The ground-state spin of Fe₅Cu as a singly bridged pair of triangles

Site 1 is Cu²⁺ (s = 1/2); sites 2…6 are Fe³⁺ (s = 5/2). H = Σ J Sᵢ·Sⱼ over 7 bonds (model values, cm⁻¹):
J = 40 on 1–2, 1–3
J = 10 on 2–3, 3–4, 4–5, 4–6, 5–6
Without diagonalizing, which total spin from 0 to 13 has the least energy E(S)? M is the total Sᶻ.

Bounds are rounded outwards (lower ones down, upper ones up) unless marked “about”. Differences and the percentage come from the printed bounds.

Lieb–Mattis fails on the loop 1–2–3–1, with its 3 antiferromagnetic bonds. A best collinear state turns 2, 4 down and frustrates 1–3, 5–6, for an energy −412.5 + 2×112.5 = −187.5 and |M| = 3. Others tie with it at |M| = 2.

S(A) sums the spins on the sites A, and a ⊗ b → c gives the sizes of two spins and of their sum. In a coupled state Sᵢ acts as gᵢS(A) (projection theorem), with g = 1 at first. Joining A to B adds the energy K times the product S(A)·S(B), where K = Σ J gᵢgⱼ over the bonds between them:
  S₅ with S₆, 5/2 ⊗ 5/2 → 2: product (6 − 8.75 − 8.75)/2 = −5.75, K = 10, energy −57.5; g scales by 1/2 and 1/2.
  S₃ with S(5,6), 5/2 ⊗ 2 → 9/2: product (24.75 − 8.75 − 6)/2 = 5, K = 0, energy 0; g scales by (8.75 + 5)/24.75 = 5/9 and 4/9.
  S(3,5,6) with S₄, 9/2 ⊗ 5/2 → 2: product (6 − 24.75 − 8.75)/2 = −13.75, K = 10×(5/9) + 2×10×(2/9) = 10, energy −137.5; g scales by (24.75 − 13.75)/6 = 11/6 and −5/6.
  S₂ with S(3,4,5,6), 5/2 ⊗ 2 → 3/2: product (3.75 − 8.75 − 6)/2 = −5.5, K = 10×(55/54) = 275/27, energy −3025/54; g scales by (8.75 − 5.5)/3.75 = 13/15 and 2/15.
  S₁ with S(2…6), 1/2 ⊗ 3/2 → 1: product (2 − 0.75 − 3.75)/2 = −1.25, K = 40×(13/15) + 40×(11/81) = 3248/81, energy −4060/81.
So min E ≤ −57.5 − 137.5 − 3025/54 − 4060/81 < −301.14, with S = 1. A matrix-product state certifies E(1) ≤ −306.07. Any sector with a lower bound above that is out.

Split H − 35M into solvable pieces, whose minima add up to a lower bound. M′ is a piece's own M:
  10 S₃·S₄ is least at 5/2 ⊗ 5/2 → 0: 10×(−8.75) = −87.5
  30 S₁·S(2,3) is least at 1/2 ⊗ 5 → 9/2: 30×(−3) = −90
  5 S(1,2,3)² − 35M′ is least at spin 5/2: 5×8.75 − 35×(5/2) = −43.75
  5 S(4,5,6)² − 35M′ is least at spin 5/2: 5×8.75 − 35×(5/2) = −43.75
Bonds in several pieces get their full J: 30 + 10 = 40 on 1–2, 1–3. The pieces' fields total 35 on every site. Subtract the squares' s(s+1) terms, 222.5. The sum is −87.5 − 90 − 43.75 − 43.75 − 222.5 = −487.5, so at M = S, E(S) ≥ −487.5 + 35S. That reaches −306.07 at S ≈ 5.18, and excludes S ≥ 6.

A moment bound minimizes ⟨H⟩ requiring only ⟨O†O⟩ ≥ 0 for spin polynomials O of a given degree (at degree 3, scalars and vectors on connected sites), and that S² acts as S(S+1) in the moments used. Optimality adds two facts about a sector's lowest state: ⟨[H, Sᵢ·Sⱼ×Sₖ]⟩ = 0, and ⟨[O, [H, O]]⟩ ≥ 0 for O = Σ c Sᵢ·Sⱼ. Certified bounds on E(S) (costs are for S = 1), with a dash where one wasn't run:
S | multiplets | degree 1 (11 moments, <0.1 s) ≥ | degree 2 (76, <0.1 s) ≥ | + optimality (76, <0.1 s) ≥ | + degree 3 (192, 0.1 s) ≥ | trial ≤
0 | 45 | −349.38 | −305.14 | −304.78 | −303.99 | −303.97
1 | 129 | −362.75 | −309.25 | −307.72 | −306.32 | −306.07
2 | 195 | −366.20 | −306.26 | −304.81 | −303.32 | −302.54
3 | 231 | −364.38 | −297.68 | – | – | –
4 | 235 | −357.47 | −283.87 | – | – | –
5 | 215 | −345.53 | −264.89 | – | – | –
The spins not listed are already excluded.

Degree 1 removes none; degree 2 removes S = 0, 3, 4 and 5; optimality removes S = 2. E(1) is enclosed to 0.25 cm⁻¹ (0.082% of 306.07). So the ground state has S = 1, and not the collinear 2 or 3. The lowest level of another spin lies between −303.99 + 306.07 = 2.08 and −303.97 + 306.32 = 2.35 cm⁻¹ higher. In H − hM, no higher spin crosses before h = −303.32 + 306.07 = 2.75 cm⁻¹, about 2.9 T at g = 2 (0.9337 cm⁻¹ per tesla).

Uncertified mean ⟨Sᶻᵢ⟩ at M = S = 1 in the last relaxation (trial state in brackets): −0.23 (−0.23) on {1}, 0.98 (1.12) on {2}, 0.29 (0.14) on {3}, −0.23 (−0.10) on {4}, 0.10 (0.03) on {5,6}. Over all sites they add up to M, apart from rounding.